Cutting a 10-site piece of the triangular lattice into fragments: lower bounds in the Hubbard model

The sites, with one orbital each, lie on a triangular grid:

   1
 2   3
   4   5   6   7
     8   9  10

The 17 nearest-neighbour bonds are 1–2–…–7, 8–9–10, 1–3, 2–4, 3–5, 4–8, 5–8, 5–9, 6–9, 6–10 and 7–10. The Hamiltonian is H = −t Σ hᵢⱼ + U Σ nᵢ↑nᵢ↓, where hᵢⱼ = Σσ (c†ᵢσ cⱼσ + h.c.) hops along a bond. Here t = 1 and U = 3, so energies are in units of t.

We bound E₀, the lowest energy of this finite lattice model with 10 electrons, using interacting pieces of at most six sites.

Bounds are rounded outwards (lower ones down, upper ones up, after a tiny safety margin that can shift even round values), unless marked “about”. Gaps and percentages come from the printed numbers.

From above, the best determinant found, which breaks spin symmetry with |n↑ − n↓| up to 0.66, gives −7.370 and a Lanczos vector of spin 0 over 63,504 determinants gives E₀ ≤ −8.399, with a hopping energy of −13.3. For a lower bound, put xᵢ = nᵢ − 1 and qᵢ = xᵢ²/2. Since Σxᵢ = 0, the on-site terms equal 3Σqᵢ, and any multiple μΣxᵢ can be subtracted. If H is cut into pieces, E₀ is at least the sum of their lowest eigenvalues, each taken over all electron numbers N and spins S (Anderson's bound).

Start with the bonds. Each term is shared equally among those of the 17 pieces that contain it. Here μ = 0. Like pieces share a row.

piece | how many | N, S | energy ≥
−h₁₂ + (3/2)q₁ + q₂ | 2 | 2, 0 | −1.471
−h₁₃ + (3/2)q₁ + (3/4)q₃ | 2 | 2, 0 | −1.516
−h₂₃ + q₂ + (3/4)q₃ | 6 | 2, 0 | −1.610
−h₃₄ + (3/4)(q₃ + q₄) | 2 | 2, 0 | −1.660
−h₃₅ + 0.75q₃ + 0.6q₅ | 4 | 2, 0 | −1.691
−h₅₈ + 0.6q₅ + q₈ | 1 | 2, 0 | −1.640

So E₀ ≥ −2×1.471 − 2×1.516 − 6×1.610 − 2×1.660 − 4×1.691 − 1.640 = −27.358. The pieces' ground states disagree: ⟨q₃⟩ is 0.182 in {1, 3} but 0.208 in {3, 5} (the symmetry-averaged trial state has 0.175). Moving a little of a term to the piece where it contributes the higher energy raises the sum.

The next table tunes the shares, then adds a free-electron piece that spans the whole graph (its minimum is −Σ|one-electron levels|), and then lets overlapping pieces trade terms Sᵢ·Sⱼ, xᵢxⱼ and longer hops that cancel in the sum. Each entry has its own tuned μ. A piece that lies inside a larger one is dropped.

pieces | how many | sites in each | equal | tuned | free piece | trades | gap/hopping energy | seconds
bonds | 17 | 2 | −27.36 | −27.32 | −13.44 | −13.44 | 38% | 0.9
stars (a site and its neighbours) | 5 | 5–6 | −10.80 | −9.47 | −9.46 | −9.21 | 6.1% | 5.4
connected triples | 29 | 3 | −17.19 | −12.73 | −11.44 | −11.31 | 22% | 3.7
triangles | 8 | 3 | −14.38 | −13.26 | −11.48 | −11.47 | 23% | 0.6
connected sets of four | 48 | 4 | −16.83 | −10.35 | −10.21 | −9.90 | 11% | 16
fused triangles (joined in pairs where they share a bond) | 7 | 4 | −11.43 | −10.67 | −10.32 | −10.09 | 13% | 1.0

For the stars, the three steps remove 55%, 0.4% and 10% of the equal shares' gap. Without the free piece, the tuned bonds do worse than simply dropping U, which gives about −14.62.

Here is a whole certificate on the stars, with the shares from the column “tuned” rounded. Here μ = 0.4. Copies are images under the symmetry (1↔7, 2↔10, 3↔6, 4↔9). A piece's slack is its mean in the symmetry-averaged trial state less its bound.

piece | copies | N, S | energy ≥ | slack
−(h₁₂ + h₁₃ + h₂₃ + h₂₄) − 0.8h₃₄ − 0.45h₃₅ − 0.15h₄₅ + 3(q₁ + q₂) + 2.45q₃ + 1.3q₄ + 0.25q₅ − 0.4(x₁ + x₂) − 0.5x₃ − 0.25x₄ + 0.1x₅ | 2 | 6, 0 | −2.961 | 0.284
0.05(q₃ + q₄) | 2 | 2, 0 or 2, 1 | −0.001 | 0.018
−0.2(h₃₄ + h₆₉) − 0.55(h₃₅ + h₅₆) − 0.85(h₄₅ + h₅₉) − (h₄₈ + h₅₈ + h₈₉) + 0.5(q₃ + q₆) + 1.65(q₄ + q₉) + 2.5q₅ + 3q₈ + 0.1(x₃ + x₆) − 0.15(x₄ + x₉) − 0.6x₅ − 0.4x₈ | 1 | 6, 0 | −3.629 | 0.549

So E₀ ≥ −2×2.961 − 2×0.001 − 3.629 = −9.553. The slacks of all copies add up to 1.153, which is this certificate's gap up to rounding, and 49% of that lies in the piece on {1, 2, 3, 4, 5} and its image. The best entry in the table of all the cuts gives −9.21 ≤ E₀ ≤ −8.399.